Certified correlations of a spin-½ Heisenberg branched chain with four sites and one pendant spin per cell

Each cell n ∈ ℤ has spins aₙ, bₙ, cₙ and dₙ of length ½ (ħ = 1), and

H = Σₙ [2 aₙ·bₙ + aₙ·aₙ₊₁ + bₙ·cₙ + cₙ·dₙ].

Bound the mean of O = bₙ·cₙ, averaged over n, in every ground state, and then other correlations.

Bounds, including those on probabilities, are rounded outwards (lower ones down, upper ones up). Widths and probabilities come from the printed bounds.

The spectrum of O runs from −0.75 to 0.25. A matrix-product state of bond dimension χ = 48 has energy at most U = −2.3797 per cell. A ground state of H is a trial state for H + tΣₙO, so if that operator's energy is at least L(t), then t⟨O⟩ ≥ L(t) − U.

For t = 1, that operator is the sum of the translates of

K = 2 a₁·b₁ + a₁·a₂ + 2 b₁·c₁ + c₁·d₁.

The sectors of K begin at −(2 + √13)/2 ≈ −2.803 for total spin ½, −1.725 for 3/2 and 1.5 for 5/2. So ⟨O⟩ ≥ (−2.803 + 2.3797)/1 ≥ −0.424.

For t = −1, take

K = 2 a₁·b₁ + a₁·a₂ + c₁·d₁.

The sectors of K begin at −(3 + √3)/2 ≈ −2.36603 for total spin ½, −1.366 for 3/2 and 1 for 5/2. So ⟨O⟩ ≤ (−2.367 + 2.3797)/(−1) ≤ −0.012.

Averaged over translations, any state's density matrix on the consecutive sites c₁, d₁, a₂, b₂, c₂, d₂, a₃, b₃, c₃, d₃, a₄ (written c₁…a₄) has equal marginals on its first and last seven spins. Minimizing the energy over all such matrices, at round values of t picked with hindsight from the optimization below, gives:

t | L(t) | ⟨O⟩
−0.5 | −2.327 | ≤ −0.105
−0.2 | −2.3565 | ≤ −0.116
−0.1 | −2.3703 | ≤ −0.094
0.1 | −2.4041 | ≥ −0.244
0.2 | −2.4242 | ≥ −0.223
0.5 | −2.498 | ≥ −0.237

With t optimized for each side (in places only coarsely), and shown rounded, the interval closes as follows. Each row rests on separate certificates, which are not printed. Widths are fractions of the operator's spectral range.

best cluster tried of each length, by L(0) | L(0) | best t found (lower, upper) | ⟨O⟩ | width | time
a₁…a₂ | −2.461 | 0.767, −0.914 | −0.418 to −0.014 | 40% | 0.3 s
a₁…b₂ | −2.461 | 0.786, −0.909 | −0.418 to −0.014 | 40% | 0.05 s
a₁…c₂ | −2.451 | 0.728, −0.90 | −0.376 to −0.014 | 36% | 0.05 s
a₁…d₂ | −2.451 | 0.728, −0.90 | −0.376 to −0.014 | 36% | 0.08 s
a₁…a₃ | −2.390 | 0.30, −0.32 | −0.242 to −0.110 | 13% | 0.2 s
d₁…a₄ | −2.3877 | 0.268, −0.287 | −0.229 to −0.113 | 12% | 0.6 s
c₁…a₄ | −2.3862 | 0.24, −0.25 | −0.222 to −0.117 | 11% | 3 s

Without any U, c₁…a₄ allows −0.75 to 0.25; with U = −1.24999 (χ = 1), −0.75 to 0.25; with U = −2.275 (χ = 2), −0.393 to 0.031; with U = −2.348 (χ = 4), −0.299 to −0.047.

The same method bounds other means. The last two columns, from the density matrix that gives L(0) and from the trial state, are uncertified.

operator | spectral range | proved on c₁…a₄ | width | at L(0) | trial state
aₙ·bₙ | 1 | −0.709 to −0.648 | 6.1% | −0.681 | −0.688
aₙ·aₙ₊₁ | 1 | −0.186 to −0.091 | 9.5% | −0.139 | −0.119
bₙ·cₙ | 1 | −0.222 to −0.117 | 11% | −0.169 | −0.167
cₙ·dₙ | 1 | −0.734 to −0.690 | 4.4% | −0.716 | −0.717
dₙ·aₙ₊₁ | 1 | 0.002 to 0.083 | 8.1% | 0.044 | 0.038
aₙ·cₙ | 1 | 0.093 to 0.159 | 6.6% | 0.128 | 0.127
bₙ·dₙ | 1 | 0.100 to 0.167 | 6.7% | 0.136 | 0.135
cₙ·aₙ₊₁ | 1 | −0.082 to 0.003 | 8.5% | −0.039 | −0.032
dₙ·bₙ₊₁ | 1 | −0.097 to −0.004 | 9.3% | −0.049 | −0.041

These averages over n have consequences. The spins aₙ and bₙ are entangled for at least some n, as −0.648 < −0.25, the limit for separable states, and form a singlet with mean probability 89.8 to 95.9%. The spins cₙ and dₙ are entangled for at least some n, as −0.69 < −0.25, and form a singlet with mean probability 94.0 to 98.4%. The sign of ⟨cₙ·aₙ₊₁⟩ stays open.